Bazley against Temple for masses 3/2, 1 and 200 and charges −1, −1 and 6

In the 3D continuum (ħ = 1), three particles with masses 3/2, 1 and 200 and charges −1, −1 and 6 have
H = p₁²/3 + p₂²/2 + p₃²/400 + 1/r₁₂ − 6/r₁₃ − 6/r₂₃.
E is the bottom of the spectrum at zero total momentum.

Final and intermediate bounds are rounded outwards (lower ones down, upper ones up), with the masses around a fixed centre rounded up. Gaps come from the printed bounds.

1. Bazley's projection. Since p₃² = (p₁ + p₂)² = p₁²/2 − p₂² + 2((1/2)p₁ + p₂)², the kinetic energy is at least that of masses 1.50 and 1.01 around a fixed centre. Without 1/r₁₂ the ground state is exp(−9r₁₃ − 6.06r₂₃), at −27 − 18.18 = −45.18, and the next level is 13.635 higher. That alone gives E ≥ −45.18. The bare ground state has ⟨r₁₂⟩ = 3/18 + 3/12.12 − (3·9² + 7·9·6.06 + 3·6.06²)/(2·15.06³) ≤ 0.3067, so by Cauchy–Schwarz 1/r₁₂ is at least 1/0.3067 times its projector. That lifts this one state and leaves the next level where it is.
E ≥ −45.18 + min(1/0.3067, 13.635) ≥ −41.920. It also shows that H's second level is at least −31.545.

2. Unscreened exponents. For ψ = exp(−8.93r₁₃ − 5.97r₂₃),
Hψ/ψ = −268143287/6000000 − 121/(60000r₁₃) − 0.00015/r₂₃ + 1/r₁₂ − 0.2665605·cos θ, with θ the angle at 3.
1/r₁₃ has mean and standard deviation 8.93, and 1/r₂₃ has 5.97; cos θ has mean 0 and variance 1/3. These are independent. Particle 2's cloud has the potential 1/r − (5.97 + 1/r)e^(−11.94r), and ⟨1/r₁₂²⟩ = ∫k dk/((1 + k²/318.9796)(1 + k²/142.5636))².
⟨1/r₁₂⟩ = 8.93·5.97·(8.93² + 3·8.93·5.97 + 5.97²)/14.9³ ≈ 4.437190
⟨1/r₁₂²⟩ = 2·53.3121²·115.3858/44.104² − 8·53.3121⁴·ln(8.93/5.97)/44.104³ ≈ 33.86777, so Var(1/r₁₂) ≈ 14.179
⟨1/(r₁₂r₁₃)⟩ = 8.93²·5.97·20.87/14.9² ≈ 44.75352, so their covariance is about 5.1294
⟨1/(r₁₂r₂₃)⟩ = 5.97²·8.93·23.83/14.9² ≈ 34.16266, so their covariance is about 7.6726
⟨cos θ/r₁₂⟩ = 53.3121²/14.9³ ≈ 0.85920
H's mean is −268143287/6000000 − (121/60000)·8.93 − 0.00015·5.97 + 4.437190, between −40.273 and −40.272, so E ≤ −40.272. Its variance, about ((121/60000)·8.93)² + (0.00015·5.97)² + 0.2665605²/3 + 14.179 − (121/30000)·5.1294 − 0.0003·7.6726 − 0.533121·0.85920, is at most 13.73.
Temple's inequality, mean − variance/(second level − mean), gives E ≥ −40.273 − 13.73/(40.272 − 31.545) ≥ −41.847.

3. Screened exponents. For ψ = exp(−8.7r₁₃ − 5.5r₂₃),
Hψ/ψ = −40.61985 − 0.1565/r₁₃ − 0.4725/r₂₃ + 1/r₁₂ − 0.23925·cos θ.
1/r₁₃ has mean and standard deviation 8.7, and 1/r₂₃ has 5.5.
⟨1/r₁₂⟩ = 8.7·5.5·(8.7² + 3·8.7·5.5 + 5.5²)/14.2³ ≈ 4.169366
⟨1/r₁₂²⟩ = 2·47.85²·105.94/45.44² − 8·47.85⁴·ln(8.7/5.5)/45.44³ ≈ 29.97019, so Var(1/r₁₂) ≈ 12.587
⟨1/(r₁₂r₁₃)⟩ = 8.7²·5.5·19.7/14.2² ≈ 40.67155, so their covariance is about 4.3981
⟨1/(r₁₂r₂₃)⟩ = 5.5²·8.7·22.9/14.2² ≈ 29.88845, so their covariance is about 6.9569
⟨cos θ/r₁₂⟩ = 47.85²/14.2³ ≈ 0.79965
H's mean is −40.61985 − 0.1565·8.7 − 0.4725·5.5 + 4.169366, between −40.411 and −40.410, so E ≤ −40.410. Its variance, about (0.1565·8.7)² + (0.4725·5.5)² + 0.23925²/3 + 12.587 − 0.313·4.3981 − 0.945·6.9569 − 0.4785·0.79965, is at most 12.88.
Temple's inequality gives E ≥ −40.411 − 12.88/(40.410 − 31.545) ≥ −41.864.

4. Retuned exponents, aimed at Temple's bound. For ψ = exp(−8.84r₁₃ − 5.7r₂₃),
Hψ/ψ = −127710367/3000000 − 937/(15000r₁₃) − 0.2715/r₂₃ + 1/r₁₂ − 0.25194·cos θ.
1/r₁₃ has mean and standard deviation 8.84, and 1/r₂₃ has 5.7.
⟨1/r₁₂⟩ = 8.84·5.7·(8.84² + 3·8.84·5.7 + 5.7²)/14.54³ ≈ 4.2914384
⟨1/r₁₂²⟩ = 2·50.388²·110.6356/45.6556² − 8·50.388⁴·ln(8.84/5.7)/45.6556³ ≈ 31.724635, so Var(1/r₁₂) ≈ 13.3082
⟨1/(r₁₂r₁₃)⟩ = 8.84²·5.7·20.24/14.54² ≈ 42.644309, so their covariance is about 4.70799
⟨1/(r₁₂r₂₃)⟩ = 5.7²·8.84·23.38/14.54² ≈ 31.762719, so their covariance is about 7.30152
⟨cos θ/r₁₂⟩ = 50.388²/14.54³ ≈ 0.825964
H's mean is −127710367/3000000 − (937/15000)·8.84 − 0.2715·5.7 + 4.2914384, between −40.379 and −40.378, so E ≤ −40.378. Its variance, about ((937/15000)·8.84)² + (0.2715·5.7)² + 0.25194²/3 + 13.3082 − (937/7500)·4.70799 − 0.543·7.30152 − 0.50388·0.825964, is at most 11.07.
Temple's inequality gives E ≥ −40.379 − 11.07/(40.378 − 31.545) ≥ −41.633.

Result: −41.633 ≤ E ≤ −40.410. Relative to the trial state's total binding, 40.410, the gaps are 11.8% (no repulsion), 3.7% (Bazley), 3.6% (Temple, unscreened exponents), 3.6% (Temple, screened exponents) and 3.0% (Temple, retuned exponents). A large basis gives −40.468 (uncertified), 1.165 above the lower bound and 0.058 below the upper. By Eckart's inequality, the ground state's weight in exp(−8.7r₁₃ − 5.5r₂₃) is at least (40.410 − 31.545)/(41.633 − 31.545) ≥ 0.87.

Second case. Three particles with masses 3/2, 1 and 200 and charges −1/2, −1 and 6 have
H = p₁²/3 + p₂²/2 + p₃²/400 + 1/(2r₁₂) − 3/r₁₃ − 6/r₂₃.

1. Bazley's projection. Dropping p₃²/400 leaves the masses 3/2 and 1 around a fixed centre. Without 1/(2r₁₂) the ground state is exp(−9r₁₃/2 − 6r₂₃), at −27/4 − 18 = −99/4, and the next level is 81/16 higher. That alone gives E ≥ −24.75. The bare ground state has ⟨r₁₂⟩ = 3/9 + 3/12 − (3·(9/2)² + 7·(9/2)·6 + 3·6²)/(2·(21/2)³) ≤ 0.4289, so by Cauchy–Schwarz 1/(2r₁₂) is at least (1/2)/0.4289 times its projector.
E ≥ −99/4 + min((1/2)/0.4289, 81/16) ≥ −23.585. It also shows that H's second level is at least −19.688.

2. Unscreened exponents. For ψ = exp(−4.47r₁₃ − 5.97r₂₃),
Hψ/ψ = −24.6198045 + 0.00235/r₁₃ − 0.00015/r₂₃ + 1/(2r₁₂) − 0.1334295·cos θ, with θ the angle at 3.
1/r₁₃ has mean and standard deviation 4.47, and 1/r₂₃ has 5.97; cos θ has mean 0 and variance 1/3. These are independent. Particle 2's cloud has the potential 1/r − (5.97 + 1/r)e^(−11.94r), and ⟨1/r₁₂²⟩ = ∫k dk/((1 + k²/79.9236)(1 + k²/142.5636))².
⟨1/r₁₂⟩ = 4.47·5.97·(4.47² + 3·4.47·5.97 + 5.97²)/10.44³ ≈ 3.181959
⟨1/r₁₂²⟩ = 2·26.6859²·55.6218/15.66² − 8·26.6859⁴·ln(5.97/4.47)/15.66³ ≈ 17.35119, so Var(1/r₁₂) ≈ 7.2263
⟨1/(r₁₂r₁₃)⟩ = 4.47²·5.97·16.41/10.44² ≈ 17.95961, so their covariance is about 3.7363
⟨1/(r₁₂r₂₃)⟩ = 5.97²·4.47·14.91/10.44² ≈ 21.79379, so their covariance is about 2.7975
⟨cos θ/r₁₂⟩ = 26.6859²/10.44³ ≈ 0.62584
H's mean is −24.6198045 + 0.00235·4.47 − 0.00015·5.97 + (1/2)·3.181959, between −23.020 and −23.019, so E ≤ −23.019. Its variance, about (0.00235·4.47)² + (0.00015·5.97)² + 0.1334295²/3 + (1/4)·7.2263 + 0.00235·3.7363 − 0.00015·2.7975 − 0.1334295·0.62584, is at most 1.738.
Temple's inequality, mean − variance/(second level − mean), gives E ≥ −23.020 − 1.738/(23.019 − 19.688) ≥ −23.542.

3. Screened exponents. For ψ = exp(−4.1r₁₃ − 5.9r₂₃),
Hψ/ψ = −1388243/60000 − 1477/(6000r₁₃) − 0.0705/r₂₃ + 1/(2r₁₂) − 0.12095·cos θ.
1/r₁₃ has mean and standard deviation 4.1, and 1/r₂₃ has 5.9.
⟨1/r₁₂⟩ = 4.1·5.9·(4.1² + 3·4.1·5.9 + 5.9²)/10³ ≈ 3.004156
⟨1/r₁₂²⟩ = 2·24.19²·51.62/18² − 8·24.19⁴·ln(5.9/4.1)/18³ ≈ 15.50257, so Var(1/r₁₂) ≈ 6.4776
⟨1/(r₁₂r₁₃)⟩ = 4.1²·5.9·15.9/10² ≈ 15.76946, so their covariance is about 3.4524
⟨1/(r₁₂r₂₃)⟩ = 5.9²·4.1·14.1/10² ≈ 20.12366, so their covariance is about 2.3991
⟨cos θ/r₁₂⟩ = 24.19²/10³ ≈ 0.58516
H's mean is −1388243/60000 − (1477/6000)·4.1 − 0.0705·5.9 + (1/2)·3.004156, between −23.061 and −23.060, so E ≤ −23.060. Its variance, about ((1477/6000)·4.1)² + (0.0705·5.9)² + 0.12095²/3 + (1/4)·6.4776 − (1477/6000)·3.4524 − 0.0705·2.3991 − 0.12095·0.58516, is at most 1.727.
Temple's inequality gives E ≥ −23.061 − 1.727/(23.060 − 19.688) ≥ −23.574.

4. Retuned exponents, aimed at Temple's bound. For ψ = exp(−4.3r₁₃ − 5.93r₂₃),
Hψ/ψ = −286559047/12000000 − 671/(6000r₁₃) − 0.04035/r₂₃ + 1/(2r₁₂) − 0.127495·cos θ.
1/r₁₃ has mean and standard deviation 4.3, and 1/r₂₃ has 5.93.
⟨1/r₁₂⟩ = 4.3·5.93·(4.3² + 3·4.3·5.93 + 5.93²)/10.23³ ≈ 3.099893
⟨1/r₁₂²⟩ = 2·25.499²·53.6549/16.6749² − 8·25.499⁴·ln(5.93/4.3)/16.6749³ ≈ 16.48333, so Var(1/r₁₂) ≈ 6.8740
⟨1/(r₁₂r₁₃)⟩ = 4.3²·5.93·16.16/10.23² ≈ 16.93096, so their covariance is about 3.6014
⟨1/(r₁₂r₂₃)⟩ = 5.93²·4.3·14.53/10.23² ≈ 20.99385, so their covariance is about 2.6115
⟨cos θ/r₁₂⟩ = 25.499²/10.23³ ≈ 0.60732
H's mean is −286559047/12000000 − (671/6000)·4.3 − 0.04035·5.93 + (1/2)·3.099893, between −23.051 and −23.050, so E ≤ −23.050. Its variance, about ((671/6000)·4.3)² + (0.04035·5.93)² + 0.127495²/3 + (1/4)·6.8740 − (671/6000)·3.6014 − 0.04035·2.6115 − 0.127495·0.60732, is at most 1.427.
Temple's inequality gives E ≥ −23.051 − 1.427/(23.050 − 19.688) ≥ −23.476.

Result: −23.476 ≤ E ≤ −23.060. Relative to the trial state's total binding, 23.060, the gaps are 7.3% (no repulsion), 2.3% (Bazley), 2.1% (Temple, unscreened exponents), 2.2% (Temple, screened exponents) and 1.8% (Temple, retuned exponents). A large basis gives −23.076 (uncertified). By Eckart's inequality, the ground state's weight in exp(−4.1r₁₃ − 5.9r₂₃) is at least (23.060 − 19.688)/(23.476 − 19.688) ≥ 0.89.